The ground-state spin of Mn₁₆ as a closed ladder of 8 rungs with crossed diagonals

Sites 1, 3, 5, 7 are Mn²⁺ (s = 5/2); sites 2, 4, 6, 8 are Mn³⁺ (s = 2); sites 9…16 are Mn⁴⁺ (s = 3/2). H = Σ J Sᵢ·Sⱼ over 40 bonds (model values, cm⁻¹):
J = 60 on 2–9, 2–11, 4–11, 4–13, 6–13, 6–15, 8–9, 8–15
J = 40 on 2–10, 4–12, 6–14, 8–16, 9–10, 9–16, 10–11, 11–12, 12–13, 13–14, 14–15, 15–16
J = −4 on the path 1–2–…–8, 1–8, 1–9, 1–10, 1–16, 3–10, 3–11, 3–12, 5–12, 5–13, 5–14, 7–14, 7–15, 7–16
Without diagonalizing, which total spin from 0 to 30 has the least energy E(S)? M is the total Sᶻ.

Bounds, including those in the coupled state's steps, are rounded outwards (lower ones down, upper ones up). Differences and the percentage come from the printed bounds.

Lieb–Mattis fails on the loop 1–2–9–1, with its 1 antiferromagnetic bond. A best collinear state turns 9, 11, 13, 15 down and frustrates 1–9, 2–10, 3–11, 4–12, 5–13, 6–14, 7–15, 8–16, for an energy −2980 + 2×540 = −1900 and |M| = 18.

S(A) sums the spins on the sites A, and a ⊗ b → c gives the sizes of two spins and of their sum. In a coupled state Sᵢ acts as gᵢS(A) (projection theorem), with g = 1 at first. Joining A to B adds the energy K times the product S(A)·S(B), where K = Σ J gᵢgⱼ over the bonds between them:
  Align S(1,3,5,7) to 10: g = 1/4.
  Align S(2,8,10,16) to 7: g = 3/14 for s = 3/2 and 2/7 for s = 2, inner bonds 2×40×3 = 240.
  Align S(4,6,12,14) to 7: g = 3/14 for s = 3/2 and 2/7 for s = 2, inner bonds 2×40×3 = 240.
  Align S(11,15) to 3: g = 1/2.
  S(4,6,12,14) with S₁₃, 7 ⊗ 3/2 → 11/2: product (35.75 − 56 − 3.75)/2 = −12, K = 2×60×(2/7) + 2×40×(3/14) = 360/7, energy −4320/7; g scales by (56 − 12)/35.75 = 16/13 and −3/13.
  S(2,8,10,16) with S₉, 7 ⊗ 3/2 → 11/2: product (35.75 − 56 − 3.75)/2 = −12, K = 2×60×(2/7) + 2×40×(3/14) = 360/7, energy −4320/7; g scales by (56 − 12)/35.75 = 16/13 and −3/13.
  S(2,8,9,10,16) with S(4,6,12,13,14), 11/2 ⊗ 11/2 → 11: product (132 − 35.75 − 35.75)/2 = 30.25, K = 0, energy 0; g scales by 1/2 and 1/2.
  S(2,4,6,8,9,10,12,13,14,16) with S(11,15), 11 ⊗ 3 → 8: product (72 − 132 − 12)/2 = −36, K = 4×60×(16/91)×(1/2) + 4×40×(12/91)×(1/2) = 2880/91, energy < −1139.34; g scales by (132 − 36)/72 = 4/3 and −1/3.
  S(1,3,5,7) with S(2,4,6,8…16), 10 ⊗ 8 → 18: product (342 − 110 − 72)/2 = 80, K = −8×4×(64/273)×(1/4) − 2×4×(−2/13)×(1/4) − 8×4×(16/91)×(1/4) − 2×4×(−1/6)×(1/4) = −103/39, energy −8240/39.
So min E ≤ 2×240 − 2×4320/7 − 1139.34 − 8240/39 < −2104.9, with S = 18. A matrix-product state certifies E(18) ≤ −2181.4. Any sector with a lower bound above that is out.

Split H − 240M into solvable pieces and their symmetry images, whose minima add up to a lower bound. M′ is a piece's own M:
  −4 S₁·S₂ is least at 5/2 ⊗ 2 → 9/2: 4×(−5) = −20; likewise S₁·S₈, S₂·S₃, S₃·S₄, S₄·S₅, S₅·S₆, S₆·S₇ and S₇·S₈
  −4 S₁·S₉ is least at 5/2 ⊗ 3/2 → 4: 4×(−3.75) = −15; likewise S₃·S₁₁, S₅·S₁₃ and S₇·S₁₅
  −4 S₁·S₁₀ is least at 5/2 ⊗ 3/2 → 4: 4×(−3.75) = −15; likewise S₁·S₁₆, S₃·S₁₀, S₃·S₁₂, S₅·S₁₂, S₅·S₁₄, S₇·S₁₄ and S₇·S₁₆
  20 S₉·S(2,8) is least at 3/2 ⊗ 4 → 5/2: 20×(−7.5) = −150; likewise S₁₁·S(2,4), S₁₃·S(4,6) and S₁₅·S(6,8)
  20 S₉·S(2,16) − 60M′ is least at 3/2 ⊗ 7/2 → 2: 20×(−6.75) − 60×2 = −255 [8 images]
  10 S(2,9,10)² − 60M′ is least at spin 2: 10×6 − 60×2 = −60 [8 images]
Bonds in several pieces get their full J: 3×20 = 60 on 2–9; 2×20 = 40 on 2–10, 9–10 (and bonds equivalent by symmetry). The pieces' fields total 0 on 1, 3, 5, 7; 4×60 = 240 on 2, 4, 6, 8…16. The field missing on single spins costs at most 4×240×(5/2) = 2400. Subtract the squares' s(s+1) terms, 1080. The sum is −8×20 − 4×15 − 8×15 − 4×150 − 8×255 − 8×60 − 2400 − 1080 = −6940, so at M = S, E(S) ≥ −6940 + 240S. That reaches −2181.4 at S ≈ 19.83, and excludes S ≥ 20.

A moment bound minimizes ⟨H⟩ requiring only ⟨O†O⟩ ≥ 0 for spin polynomials O of a given degree, and that S² acts as S(S+1) in the moments used. Optimality adds two facts about a sector's lowest state: ⟨[H, Sᵢ·Sⱼ×Sₖ]⟩ = 0, and ⟨[O, [H, O]]⟩ ≥ 0 for O = Σ c Sᵢ·Sⱼ. Certified bounds on E(S) (costs are for S = 18), with a dash where one wasn't run:
S | multiplets | degree 1 (22 moments, <0.1 s) ≥ | degree 2 (1008, 3 s) ≥ | + optimality (1008, 4 s) ≥ | trial ≤
0 | 6.1×10⁷ | −2568.7 | −1968.5 | – | –
1 | 1.8×10⁸ | −2599.4 | −1982.2 | – | –
2 | 2.8×10⁸ | −2621.8 | −1995.0 | – | –
3 | 3.6×10⁸ | −2643.7 | −2007.6 | – | –
4 | 4.0×10⁸ | −2665.3 | −2020.1 | – | –
5 | 4.2×10⁸ | −2687.0 | −2032.4 | – | –
6 | 4.1×10⁸ | −2708.5 | −2044.8 | – | –
7 | 3.8×10⁸ | −2730.1 | −2057.3 | – | –
8 | 3.3×10⁸ | −2751.7 | −2069.8 | – | –
9 | 2.8×10⁸ | −2773.4 | −2082.4 | – | –
10 | 2.2×10⁸ | −2795.1 | −2095.1 | – | –
11 | 1.7×10⁸ | −2816.8 | −2107.9 | – | –
12 | 1.2×10⁸ | −2838.6 | −2120.7 | – | –
13 | 8.5×10⁷ | −2860.5 | −2133.6 | – | –
14 | 5.7×10⁷ | −2882.4 | −2146.5 | – | –
15 | 3.6×10⁷ | −2904.5 | −2159.3 | – | –
16 | 2.1×10⁷ | −2926.6 | −2171.7 | – | –
17 | 1.2×10⁷ | −2948.8 | −2182.6 | −2180.7 | −2165.0
18 | 6,591,570 | −2971.0 | −2185.5 | −2184.7 | −2181.4
19 | 3,349,074 | −2993.4 | −1964.1 | −1961.3 | −1948.2
The spins not listed are already excluded.

Degree 1 removes none; degree 2 removes S = 0 to 16 and 19; optimality removes S = 17. E(18) is enclosed to 3.3 cm⁻¹ (0.15% of 2181.4). So the ground state has S = 18, as the collinear state suggests. The lowest level of another spin lies between −2180.7 + 2181.4 = 0.7 and −2165 + 2184.7 = 19.7 cm⁻¹ higher.

Uncertified mean ⟨Sᶻᵢ⟩ at M = S = 18 in the last relaxation (trial state in brackets): 2.50 (2.50) on {1,3,5,7}, 1.82 (1.83) on {2,4,6,8}, −1.27 (−1.27) on {9,11,13,15}, 1.45 (1.45) on {10,12,14,16}. Over all sites they add up to M, apart from rounding.